Ising model on the square-octagon lattice, with J₁, J₂, J₄, J₅, J₆ and h

The infinite square-octagon lattice consists of the integer points (x, y) with exactly one coordinate divisible by 3, with metric R² = x² + y². Each site has a spin σ = ±1, and H = Σ J σᵢσⱼ − Σ h σᵢ, counting each pair once, with couplings labelled by symmetry class.

class | R² | example | pairs per site
1 | 1 | (1,0) to (2,0) | 1/2
2 | 2 | (1,0) to (0,1) | 1
4 | 5 | (2,0) to (0,1) | 2
5 | 8 | (2,0) to (0,2) | 1
6 | 9 | (−2,0) to (1,0) | 1

Bound the ground-state energy per site, E₀, for (J₁, J₂, J₄, J₅, J₆, h) = (10, 6, 1, −2, −1, 3), (−10, 1, 1, 2, 2, 10), (3, −1, 1, 1, 1, 9), (3, 1, 1, −1, 1, 9), (5, 3, 1, −1, 1, 4) and (3, 1, 1, −1, 1, 3).

With spatial averages M = ⟨σ⟩ and C = ⟨σᵢσⱼ⟩, the energy per site is E = (1/2)J₁C₁ + J₂C₂ + 2J₄C₄ + J₅C₅ + J₆C₆ − hM. An inequality that holds in every state of a small cluster can be averaged over all the cluster's symmetry images. That makes it a linear constraint on these moments in any configuration, periodic or not. Below, a, b, c, … are the values on a cluster's sites, in order, and brackets give the classes of their pairs. Each step adds a constraint that the last optimum violates, and minimizes E again. The steps were picked from a wider search, with the final certificate known.

For (10, 6, 1, −2, −1, 3), E = −3M + 5C₁ + 6C₂ + 2C₄ − 2C₅ − C₆. Term by term, E ≥ −19 at the moments (M, C₁, C₂, C₄, C₅, C₆) = (1, −1, −1, −1, 1, 1).
On the pair a (1,0), b (0,1) [in class 2], L₁ = ⟨(1−a)(1−b)⟩ = 1 − 2M + C₂ ≥ 0. It was −2 at the last optimum; now linear programming gives E ≥ −16 at (0, −1, −1, −1, 1, 1).
On the triangle a (1,0), b (2,0), c (0,1) [ab in class 1; ac in 2; bc in 4], ⟨(a+b+c)²⟩ = 3 + 2C₁ + 2C₂ + 2C₄ ≥ 1, as the sum is odd, so L₂ = 1 + C₁ + C₂ + C₄ ≥ 0. It was −2; now E ≥ −12 at (0, −1, −1, 1, 1, 1).
On (1,0), (2,0), (0,2) [ab in 1; ac in 4; bc in 5], (a+b−c)² ≥ 1 gives L₃ = 1 + C₁ − C₄ − C₅ ≥ 0. It was −2; now E ≥ −9 at (0, 0, −1, 0, 1, 1).
On (−2,0), (1,0), (0,1) [bc in 2; ac in 4; ab in 6], (b+c−a)² ≥ 1 gives L₄ = 1 + C₂ − C₄ − C₆ ≥ 0. It was −1; now E ≥ −25/3 at (1/3, −1/3, −1/3, −1/3, 1, 1).
On (−2,0), (1,0), (0,2) [bc in 4; ac in 5; ab in 6], (b+c−a)² ≥ 1 gives L₅ = 1 + C₄ − C₅ − C₆ ≥ 0. It was −4/3; now E ≥ −8 at (0, 0, −1, 0, 1, 0).
The certificate is E + 8 = (3/2)L₁ + (15/4)L₂ + (5/4)L₃ + (3/4)L₄ + (1/4)L₅ + (1/2)(1 − C₅), in which no term is negative. From above, a search of periodic cells suggests σ = −1 only where y ≡ 0 mod 2 (8-site cell). Per cell 2 of 4, 8 of 8, 8 of 16, 0 of 8 and 4 of 8 pairs are antiparallel, which matches the optimum, so E₀ = −8.
Relative to the ordering energy (a uniformly random configuration’s energy minus this one’s), 8, the gap went 138%, 100%, 50%, 13%, 4.2%, 0, and dropping one constraint reopens it to 38% (L₁), 75% (L₂), 25% (L₃), 8.3% (L₄) or 4.2% (L₅). For general couplings the multipliers are h/2 on L₁, (J₁ + 4J₂ + 4J₄ + 2J₆ − 2h)/8 on L₂, (3J₁ − 4J₂ − 4J₄ − 2J₆ + 2h)/8 on L₃, (4J₂ − J₁ − 4J₄ − 2J₆ − 2h)/8 on L₄, (J₁ − 4J₂ + 4J₄ − 6J₆ + 2h)/8 on L₅ and (2J₂ + 2J₆ − J₁ − 2J₅ − h)/2 on (1 − C₅). Varying h alone, the proof holds for 2 ≤ h ≤ 4.

For (−10, 1, 1, 2, 2, 10), E = −10M − 5C₁ + C₂ + 2C₄ + 2C₅ + 2C₆. With L₁ to L₅, E ≥ −20 at (1, 1, 1, −1, −1, −1).
On (−2,0), (1,0) [in class 6], L₆ = ⟨(1−a)(1−b)⟩ = 1 − 2M + C₆ ≥ 0. It was −2; now E ≥ −16 at (1, 1, 1, −1, −1, 1).
On (2,0), (0,2) [in class 5], L₇ = ⟨(1−a)(1−b)⟩ = 1 − 2M + C₅ ≥ 0. It was −2; now E ≥ −12 at (1/2, 1, 0, −1, 0, 0).
On (2,0), (0,1) [in class 4], L₈ = ⟨(1−a)(1−b)⟩ = 1 − 2M + C₄ ≥ 0. It was −1, but (0, 1, −1, −1, −1, −1) still reaches −12.
On the sites of L₅, (a+b+c)² ≥ 1 gives L₉ = 1 + C₄ + C₅ + C₆ ≥ 0. It was −2; now E ≥ −32/3 at (1/3, 1, −1/3, −1/3, −1/3, −1/3).
On a (0,−2), b (−2,0), c (1,0), d (0,1) [cd in 2; ac, bd in 4; ab in 5; ad, bc in 6], ⟨(a+b+c+d−1)²⟩ = 5 − 8M + 2C₂ + 4C₄ + 2C₅ + 4C₆ ≥ 1, so L₁₀ = 2 − 4M + C₂ + 2C₄ + C₅ + 2C₆ ≥ 0. It was −4/3; now E ≥ −10 at (1/2, 1, 0, 0, 0, 0).
The certificate is E + 10 = (1/2)L₁ + L₆ + (3/2)L₇ + L₈ + (1/2)L₁₀ + 5(1 − C₁). Take σ = −1 only where 3x + y ≡ 1, 2 mod 6 (8-site cell). Per cell 0 of 4, 4 of 8, 8 of 16, 4 of 8 and 4 of 8 pairs are antiparallel, which matches the optimum, so E₀ = −10.
Relative to the ordering energy, 10, the gap went 100%, 60%, 20%, 20%, 6.7%, 0, and dropping one constraint reopens it to 4.0% (L₁), 20% (L₆), 20% (L₇), 6.7% (L₈) or 6.7% (L₁₀). As M = 1/2 − (1/8)L₁ − (1/4)L₆ − (1/8)L₇ − (1/4)L₈ + (1/8)L₁₀, any configuration within ε of E₀ has 1/2 − (1/4)ε ≤ M ≤ 1/2 + (1/4)ε.

For (3, −1, 1, 1, 1, 9), E = −9M + (3/2)C₁ − C₂ + 2C₄ + C₅ + C₆. With L₁ to L₁₀, E ≥ −7 at (1/2, −1, 1, 0, 0, 0).
On (1,0), (2,0) [in class 1], L₁₁ = ⟨(1−a)(1−b)⟩ = 1 − 2M + C₁ ≥ 0. It was −1; now E ≥ −35/6 at (1/3, −1/3, 1, −1/3, −1/3, −1/3).
On a (1,0), b (0,1), c (3,1), d (0,2), e (3,2) [bd, ce in 1; ab in 2; ac, ad in 4; ae in 5; bc, de in a further class 6′, with R² = 9; be, cd in a further class 7, with R² = 10], ⟨(2a−b+c+d+e−1)²⟩ = 9 − 8M − 4C₂ + 8C₄ + 4C₅ ≥ 1, so L₁₂ = 2 − 2M − C₂ + 2C₄ + C₅ ≥ 0. It was −2/3; now E ≥ −11/2 at (1/2, 0, 1, 0, 0, 0).
The certificate is E + 11/2 = L₆ + (1/2)L₇ + L₈ + (3/2)L₁₁ + (1/2)L₁₂ + (1/2)(1 − C₂). Take σ = −1 only at (0,−1), (−1,0), (1,0), (0,1), with periods (6,0), (0,6) (16-site cell). Per cell 4 of 8, 0 of 16, 16 of 32, 8 of 16 and 8 of 16 pairs are antiparallel, which matches the optimum, so E₀ = −11/2.
Relative to the ordering energy, 11/2, the gap went 27%, 6.1%, 0, and dropping one constraint reopens it to 18% (L₆), 18% (L₇), 9.1% (L₈), 27% (L₁₁) or 6.1% (L₁₂). The simpler choice of σ = −1 only where x + y ≡ 0 mod 2 (8-site cell) has moments (0, −1, 1, −1, 1, −1), so the certificate's nonzero term is L₇ = 2, and it lies (1/2)·2 = 1 above the lower bound.

For (3, 1, 1, −1, 1, 9), E = −9M + (3/2)C₁ + C₂ + 2C₄ − C₅ + C₆. With L₁ to L₁₂, E ≥ −35/6 at (1/3, −1/3, −1/3, −1/3, 1, −1/3).
On the sites of L₁₂, ⟨(2a+b+c+d−e−1)²⟩ = 9 − 8M + 4C₂ + 8C₄ − 4C₅ ≥ 1, so L₁₃ = 2 − 2M + C₂ + 2C₄ − C₅ ≥ 0. It was −2/3; now E ≥ −11/2 at (1/2, 0, 0, 0, 1, 0).
The certificate is E + 11/2 = (1/2)L₁ + (1/2)L₅ + (3/2)L₆ + (1/2)L₈ + (3/2)L₁₁ + (1/2)L₁₃. Take σ = −1 only at (0,−1), (0,1), (2,3), (4,3), with periods (6,0), (0,6) (16-site cell). Per cell 4 of 8, 8 of 16, 16 of 32, 0 of 16 and 8 of 16 pairs are antiparallel, which matches the optimum, so E₀ = −11/2.
Relative to the ordering energy, 11/2, the gap went 6.1%, 0, and dropping one constraint reopens it to 6.1% (L₁), 18% (L₆), 6.1% (L₈), 9.1% (L₁₁) or 6.1% (L₁₃). Dropping just L₅ costs nothing. For general couplings the multipliers are (2J₂ + h − J₁ − 4J₄ − 2J₆)/4 on L₁, (h − J₁ − 2J₂ − 4J₄ − 4J₅ − 2J₆)/4 on L₅, (2J₆ + h − J₁ − 2J₂ − 4J₄ − 4J₅)/4 on L₆, (4J₄ + 4J₅ + h − J₁ − 2J₂ − 2J₆)/4 on L₈, J₁/2 on L₁₁ and (J₁ + 2J₂ + 4J₄ + 2J₆ − h)/4 on L₁₃. Varying J₂ alone, the proof holds for 0 ≤ J₂ ≤ 2. Below 0 the structure is beaten by σ = −1 only where x + y ≡ 0 mod 2 (8-site cell), with moments (0, −1, 1, −1, 1, −1).

For (5, 3, 1, −1, 1, 4), E = −4M + (5/2)C₁ + 3C₂ + 2C₄ − C₅ + C₆. With L₁ to L₁₃, E ≥ −5 at (0, 0, −1, 0, 1, −1).
On the sites of L₄, (a+b+c)² ≥ 1 gives L₁₄ = 1 + C₂ + C₄ + C₆ ≥ 0. It was −1; now E ≥ −69/14 at (2/7, −3/7, −3/7, −1/7, 5/7, −3/7).
On a (1,0), b (2,0), c (0,1), d (3,1), e (0,2), f (3,2) [ab, ce, df in 1; ac, bd in 2; ad, ae, bc, bf in 4; af, be in 5; cd, ef in 6′; cf, de in 7], ⟨(a+2b+c+d−e+f−2)²⟩ = 13 − 20M + 4C₁ + 6C₂ + 8C₄ − 2C₅ ≥ 1, so L₁₅ = 6 − 10M + 2C₁ + 3C₂ + 4C₄ − C₅ ≥ 0. It was −2/7; now E ≥ −107/22 at (3/11, −5/11, −5/11, −1/11, 7/11, −5/11).
On (2,0), (0,1), (2,3) [ab in 4; bc in 5; ac in 6′], (a+b−c)² ≥ 1 gives 1 + C₄ − C₅ − C₆′ ≥ 0. On a (1,0), b (2,0), c (0,1), d (3,1) [ab in 1; ac, bd in 2; ad, bc in 4; cd in 6′], ⟨(a+b+c+d−1)²⟩ = 5 − 8M + 2C₁ + 4C₂ + 4C₄ + 2C₆′ ≥ 1, so 2 − 4M + C₁ + 2C₂ + 2C₄ + C₆′ ≥ 0. Adding these two cancels C₆′ and leaves L₁₆ = 3 − 4M + C₁ + 2C₂ + 3C₄ − C₅ ≥ 0. It was −4/11; now E ≥ −19/4 at (1/4, −1/2, −1/2, 0, 1/2, −1/2).
The certificate is E + 19/4 = (5/8)L₁ + (3/2)L₂ + (11/16)L₃ + (3/4)L₆ + (1/4)L₁₄ + (5/16)L₁₆. Take σ = −1 only at (0,−1), (3,−1), (0,1), (3,1), (−1,3), (1,3), with periods (6,0), (0,6) (16-site cell). Per cell 6 of 8, 12 of 16, 16 of 32, 4 of 16 and 12 of 16 pairs are antiparallel, which matches the optimum, so E₀ = −19/4.
Relative to the ordering energy, 19/4, the gap went 5.3%, 3.8%, 2.4%, 0, and dropping one constraint reopens it to 8.8% (L₁), 16% (L₂), 16% (L₃), 5.3% (L₁₄) or 2.4% (L₁₆). Dropping just L₆ costs nothing. As C₆ = −1/2 − (1/4)L₁ + (1/8)L₃ + (1/2)L₆ + (1/2)L₁₄ − (1/8)L₁₆, any configuration within ε of E₀ has −1/2 − (2/5)ε ≤ C₆ ≤ −1/2 + 2ε.

For (3, 1, 1, −1, 1, 3), E = −3M + (3/2)C₁ + C₂ + 2C₄ − C₅ + C₆. With L₁ to L₁₆, E ≥ −9/2 at (0, −1, 1, −1, 1, −1).
The certificate is E + 9/2 = (1/6)L₆ + (2/3)L₁₆ + (5/6)(1 + C₁) + (1/3)(1 − C₂) + (1/3)(1 − C₅) + (5/6)(1 + C₆). Take σ = −1 only where x + y ≡ 0 mod 2 (8-site cell). Per cell 4 of 4, 0 of 8, 16 of 16, 0 of 8 and 8 of 8 pairs are antiparallel, which matches the optimum, so E₀ = −9/2.
The simpler choice of σ = −1 only where x ≡ 1 mod 3 (4-site cell) has moments (1/2, 0, 0, 0, 0, 1), so the certificate's nonzero terms are L₆ = 1, L₁₆ = 1, 1 + C₁ = 1, 1 − C₂ = 1, 1 − C₅ = 1 and 1 + C₆ = 2, and it lies (1/6)·1 + (2/3)·1 + (5/6)·1 + (1/3)·1 + (1/3)·1 + (5/6)·2 = 4 above the lower bound.

The searches whose results were kept took 0.4 s.